A two-dimensional electron and a repulsive charge in a magnetic field and a parabolic dot, with a flux line: moment bounds

In effective atomic units H = ½(p + A)² + 2r² + 1/r in the continuum plane, with A_φ = 1.5r + (1/3)/r and no spin. Enclose E, the lowest level that goes as e^(imφ) with m = −3 and vanishes at the origin.

Bounds are rounded outwards (lower ones down, upper ones up). Gaps and percentages come from the printed numbers.

The radial potential is (32/9)/r² + 1/r − 4 + 3.125r². Without the charge, the lowest radial function is g = r^(8/3) exp(−1.25r²), at 31/6. Write E = 31/6 − b. Then b < 0, and g as a trial gives b ≥ −0.925 > −2.5.

The true radial function ψ is positive, so μⱼ = ∫rʲgψ dr are moments of a positive measure. Testing the equation against rʲg gives (b + 2.5j)μⱼ₊₁ = −μⱼ + ½j(j + 16/3)μⱼ₋₁. From μ₀ = 1,
  μ₁ = −1/b
  μ₂ = (−μ₁ + (19/6)μ₀)/(b + 2.5) = (6 + 19b)/[3b(5 + 2b)]
  μ₃ = (−μ₂ + (22/3)μ₁)/(b + 5) = (−116 − 63b)/[3b(5 + 2b)(5 + b)]
  μ₄ = (−μ₃ + (25/2)μ₂)/(b + 7.5) = (982 + 2651b + 475b²)/[3b(5 + 2b)(5 + b)(15 + 2b)]
  μ₅ = (−μ₄ + (56/3)μ₃)/(b + 10) = (−100386 − 73865b − 8481b²)/[9b(5 + 2b)(5 + b)(15 + 2b)(10 + b)]
  μ₆ = (−μ₅ + (155/6)μ₄)/(b + 12.5) = (1722872 + 4408990b + 1164117b² + 73625b³)/[9b(5 + 2b)(5 + b)(15 + 2b)(10 + b)(25 + 2b)]

So every Hankel determinant of the moments is positive. Each is cleared of positive factors here, and solved within the interval left so far.
  μ₀μ₂ − μ₁²: −15 + 19b² > 0, so b ≤ −0.88852.
  μ₁μ₃ − μ₂²: 1560 + 465b − 1655b² − 361b³ > 0, so b ≥ −0.92482.
  3×3, from μ₀ to μ₄: −380250 + 527625b + 1566750b² − 226950b³ − 1250560b⁴ − 436378b⁵ − 40432b⁶ > 0, so b ≤ −0.91034.
  3×3, from μ₁ to μ₅: 2115009000 + 2840492250b − 726716175b² − 2706996750b³ − 1847263180b⁴ − 542942302b⁵ − 71036590b⁶ − 3361632b⁷ > 0, so b ≥ −0.91125.

To illustrate, take b a little off the final result. At b = −0.92, μ₁ to μ₅ are 1.08696, 1.31627, 1.63106, 2.25264 and 3.10505, and the matrix from μ₁ has pivots 1.09, 0.0371 and −1.4. At b = −0.9, μ₁ to μ₄ are 1.11111, 1.28472, 1.67401 and 2.17955, and the matrix from μ₀ has pivots 1.00, 0.0502 and −0.68. So both are excluded.

Exact root isolation continues this, with abs(b) taken at the last upper bound:
last moment | degree in b | b ≥ | b ≤ | gap/abs(b) | seconds
μ₂ | 2 | −0.925 | −0.888 | 0.041 | <0.001
μ₃ | 3 | −0.925 | −0.888 | 0.041 | <0.001
μ₄ | 6 | −0.925 | −0.910 | 0.016 | 0.002
μ₅ | 7 | −0.91125 | −0.91034 | 0.0010 | 0.003
μ₆ | 12 | −0.91125 | −0.91086 | 4.3e-4 | 0.008
μ₇ | 14 | −0.910897 | −0.910864 | 3.6e-5 | 0.009
μ₈ | 20 | −0.910897 | −0.910883 | 1.5e-5 | 0.01
μ₉ | 22 | −0.9108849 | −0.9108833 | 1.8e-6 | 0.02
μ₁₀ | 30 | −0.91088482 | −0.91088423 | 6.5e-7 | 0.04
So 6.07755089 ≤ E ≤ 6.07755149. First-order theory gives b ≈ −√2.5·Γ(19/6)/Γ(11/3) ≈ −0.9242, which overstates the repulsion by 1.5%.